Density-matrix bounds for hydroxylamine (H₂NOH) as the orbital space grows

The model geometry is Cs, with these bond lengths in Å: N–O 1.41; N–H1, N–H2 1.02; O–H3 0.96. Angles: H1–N–O 105°, H3–O–N 104°. Dihedral: H1–N–O–H3 124°. H(M) is the Coulomb Hamiltonian of 10 electrons in the 5 highest filled orbitals of restricted Hartree–Fock/cc-pVDZ and the first M − 5 of their MP2 natural virtual orbitals, with 4 inner orbitals (4 a′) kept full. This finite model is defined by its integrals in double precision, and its lower bounds say nothing about the continuum.

Orbitals (Cs labels; main atomic weights; outer means beyond the valence shells):
1 (a″): mixed; N 2p 52%, H1/H2 1s 28%
2 (a′): σ(O–H3); O 2p 59%, N 2p 18%
3 (a′): σ(N–O); O 2p 50%, N 2p 36%
4 (a″): π*(N–O); O 2p 80%, H1/H2 1s 11%
5 (a′): π*(N–O); N 2p 68%, O 2p 19%
6 (a′): σ*(N–O); N 2p 47%, O 2p 36%
7 (a″): σ*(N–H); H1/H2 1s 46%, N 2p 33%, non-valence 20%
8 (a′): partly outer O p
9 (a″): outer O p
10 (a′): outer N p
11 (a′): partly outer

E(M) is its lowest singlet eigenvalue, in millihartree (mEh) from the Hartree–Fock determinant Φ, at −130.9975 hartree. How tight are the lower bounds at M = 6, 7, 8, 9, 10 and 11, and does a bound for one space hold in the next?

Energy bounds are rounded outwards (lower ones down, upper ones up), and the tabulated MP2, CCSD and CCSD(T) energies towards E. The gaps and percentages that follow come from the printed numbers, and are rounded up where marked ≤.

⟨H⟩ is linear in the one- and two-electron density matrices (the moments), so its minimum under conditions that every state obeys is a lower bound, here certified in interval arithmetic. The minimizing moments are called the optimum. With annihilators a, occupations n = a†a and their total N, ⟨B†B⟩ ≥ 0 for any linear combination B of monomials aa (D), a†a† (Q) or a†a (G). For aaa (T1) or a†aa (T2), the three-electron terms cancel in ⟨B†B + BB†⟩ ≥ 0. The moments are spin-invariant, and obey the sum rules ⟨X(N − 10)⟩ = ⟨XS_z⟩ = 0 for X = 1 or a†a.

The MP2 occupations of orbitals 6 to 11 are 0.027, 0.017, 0.016, 0.014, 0.013, 0.0070. Full CI gives the trial states Ψ, which are numerically exact.
M | determinants | totally symmetric singlet functions | distinct moments | E ≤
6 | C(6,5)² = 36 | 13 | 204 | −21.4422
7 | C(7,5)² = 441 | 104 | 353 | −36.4158
8 | C(8,5)² = 3,136 | 606 | 583 | −63.6312
9 | C(9,5)² = 15,876 | 2,676 | 906 | −93.704
10 | C(10,5)² = 63,504 | 9,772 | 1,358 | −119.83
11 | C(11,5)² = 213,444 | 30,632 | 1,969 | −133.06

Lower bounds, each with its gap over the correlation energy −E(M) and its seconds (– was not run):
M | DQ | DQG | DQG+T1 | DQG+T1+T2
6 | −21.4423 (≤ 0.00047%, 0.04) | −21.4423 (≤ 0.00047%, 0.08) | −21.4423 (≤ 0.00047%, 0.2) | −21.4423 (≤ 0.00047%, 0.7)
7 | −82.2 (126%, 0.08) | −37.673 (3.5%, 0.2) | −37.435 (2.8%, 0.4) | −36.4366 (0.057%, 2.9)
8 | −320 (403%, 0.2) | −68.78 (8.1%, 0.4) | −66.61 (4.7%, 0.9) | −63.7870 (0.24%, 7.0)
9 | −694 (641%, 0.5) | −101.54 (8.4%, 1.0) | −97.22 (3.8%, 2.3) | −93.953 (0.27%, 24)
10 | −1340 (1018%, 3.3) | −130.96 (9.3%, 2.5) | −124.18 (3.6%, 8.8) | –
11 | −1546 (1062%, 8.2) | −148.56 (12%, 8.5) | −140.03 (5.2%, 16) | –
At M = 6 there are only two holes, for which Q is exact.

At M = 7 (moments are uncertified), the DQG optimum violates T2, for example on orbitals 1 [mixed], 4 [π*(N–O)] and 7 [σ*(N–H)]. Take B₁ = a†₇↓a₄↑a₁↑ and B₂ = a†₄↓a₇↑a₄↑ (braces are anticommutators).
rounded mean of | Ψ | DQG
{B₁†, B₁} = n₁↑n₄↑(1−n₇↓) + (1−n₁↑)(1−n₄↑)n₇↓ = n₇↓ + n₁↑n₄↑ − n₁↑n₇↓ − n₄↑n₇↓ | 0.99209 | 0.99274
{B₂†, B₂} = n₄↑(1−n₄↓)n₇↑ + (1−n₄↑)n₄↓(1−n₇↑) | 0.00031 | 0.00011
{B₁†, B₂} = [n₄↑ + (1−n₄↑)]a†₁↑a†₄↓a₇↓a₇↑ = a†₁↑a†₄↓a₇↓a₇↑ | 0.01653 | 0.01379
In the last column the cross term's size exceeds the Cauchy–Schwarz limit √(0.99274×0.00011) = 0.01045. For B = B₁ − 51B₂, ⟨B†B + BB†⟩ = 0.99274 + 2601×0.00011 − 102×0.01379 = −0.12773, against 0.11234 in Ψ. Alone, this 2×2 block gives E ≥ −37.669, closing 0.3% of the gap.

At M = 8, the DQG optimum violates T1, for example on orbitals 4 [π*(N–O)], 6 [σ*(N–O)], 7 [σ*(N–H)] and 8 [partly outer O p]. Take B₁ = a₇↑a₆↓a₄↑ and B₂ = a₈↓a₇↑a₄↑.
rounded mean of | Ψ | DQG
{B₁†, B₁} = n₄↑n₆↓n₇↑ + (1−n₄↑)(1−n₆↓)(1−n₇↑) = 1 − n₄↑ − n₆↓ − n₇↑ + n₄↑n₆↓ + n₄↑n₇↑ + n₆↓n₇↑ | 0.00097 | 0.00065
{B₂†, B₂} = n₄↑n₇↑n₈↓ + (1−n₄↑)(1−n₇↑)(1−n₈↓) | 0.00033 | 0.00006
{B₁†, B₂} = −[n₄↑n₇↑ − (1−n₄↑)(1−n₇↑)]a†₆↓a₈↓ = (1 − n₄↑ − n₇↑)a†₆↓a₈↓ | −0.00001 | −0.00049
In the last column the cross term's size exceeds the Cauchy–Schwarz limit √(0.00065×0.00006) = 0.00020. For B = B₁ + B₂, ⟨B†B + BB†⟩ = 0.00065 + 0.00006 − 2×0.00049 = −0.00027, against 0.00128 in Ψ. Alone, this 2×2 block gains next to nothing.

At M = 8, the DQG optimum violates T2, for example on orbitals 1 [mixed], 4 [π*(N–O)] and 7 [σ*(N–H)]. Take B₁ = a†₇↓a₄↑a₁↑ and B₂ = a†₁↓a₇↑a₄↑.
rounded mean of | Ψ | DQG
{B₁†, B₁} = n₁↑n₄↑(1−n₇↓) + (1−n₁↑)(1−n₄↑)n₇↓ = n₇↓ + n₁↑n₄↑ − n₁↑n₇↓ − n₄↑n₇↓ | 0.9902 | 0.9929
{B₂†, B₂} = (1−n₁↓)n₄↑n₇↑ + n₁↓(1−n₄↑)(1−n₇↑) | 0.0019 | 0.0013
{B₁†, B₂} = [n₄↑ + (1−n₄↑)]a†₁↑a†₁↓a₇↓a₇↑ = a†₁↑a†₁↓a₇↓a₇↑ | −0.0394 | −0.0435
In the last column the cross term's size exceeds the Cauchy–Schwarz limit √(0.9929×0.0013) = 0.0359. For B = B₁ + 17B₂, ⟨B†B + BB†⟩ = 0.9929 + 289×0.0013 − 34×0.0435 = −0.1104, against 0.1997 in Ψ. Alone, this 2×2 block gives E ≥ −68.71, closing 1.4% of the gap.

At M = 9, the DQG optimum violates T1, for example on orbitals 1 [mixed], 4 [π*(N–O)] and 9 [outer O p]. For B = a₉↑a₄↑a₁↑, {B†, B} = n₁↑n₄↑n₉↑ + (1−n₁↑)(1−n₄↑)(1−n₉↑) = 1 − n₁↑ − n₄↑ − n₉↑ + n₁↑n₄↑ + n₁↑n₉↑ + n₄↑n₉↑ has the mean 0.0003 in Ψ, but −0.0006 in that optimum. Alone, this inequality gives E ≥ −101.52, closing 0.3% of the gap.

The best bounds enclose the fall in E at each step. The last two columns name the first trial state that lies below the smaller space's lower bound.
step | at least | at most | undercuts DQG | undercuts DQ
6 → 7 | −21.4423 − (−36.4158) = 14.9735 | −21.4422 − (−36.4366) = 14.9944 | M = 7 | M = 7
7 → 8 | −36.4366 − (−63.6312) = 27.1946 | −36.4158 − (−63.7870) = 27.3712 | M = 8 | M = 9
8 → 9 | −63.7870 − (−93.704) = 29.917 | −63.6312 − (−93.953) = 30.3218 | M = 9 | none here
9 → 10 | −93.953 − (−119.83) = 25.877 | −93.704 − (−124.18) = 30.476 | M = 10 | none here
10 → 11 | −124.18 − (−133.06) = 8.88 | −119.83 − (−140.03) = 20.2 | M = 11 | none here
So a bound does not carry over: the best one for M = 6, 7, 8, 9 or 10 is provably false in the next space.

Floating-point approximations, and the side of E(M) on which the bounds put them:
M | MP2 | CCSD | CCSD(T)
6 | −14.6 above | −21.4422 undecided | −21.4422 undecided
7 | −27.4 above | −36.20 above | −36.373 above
8 | −52.8 above | −63.18 above | −63.514 above
9 | −82.8 above | −93.13 above | −93.41 above
10 | −107.5 above | −119.04 above | −119.43 above
11 | −121.1 above | −131.80 above | −132.61 above
With all 34 virtual orbitals, MP2 gives −238.9.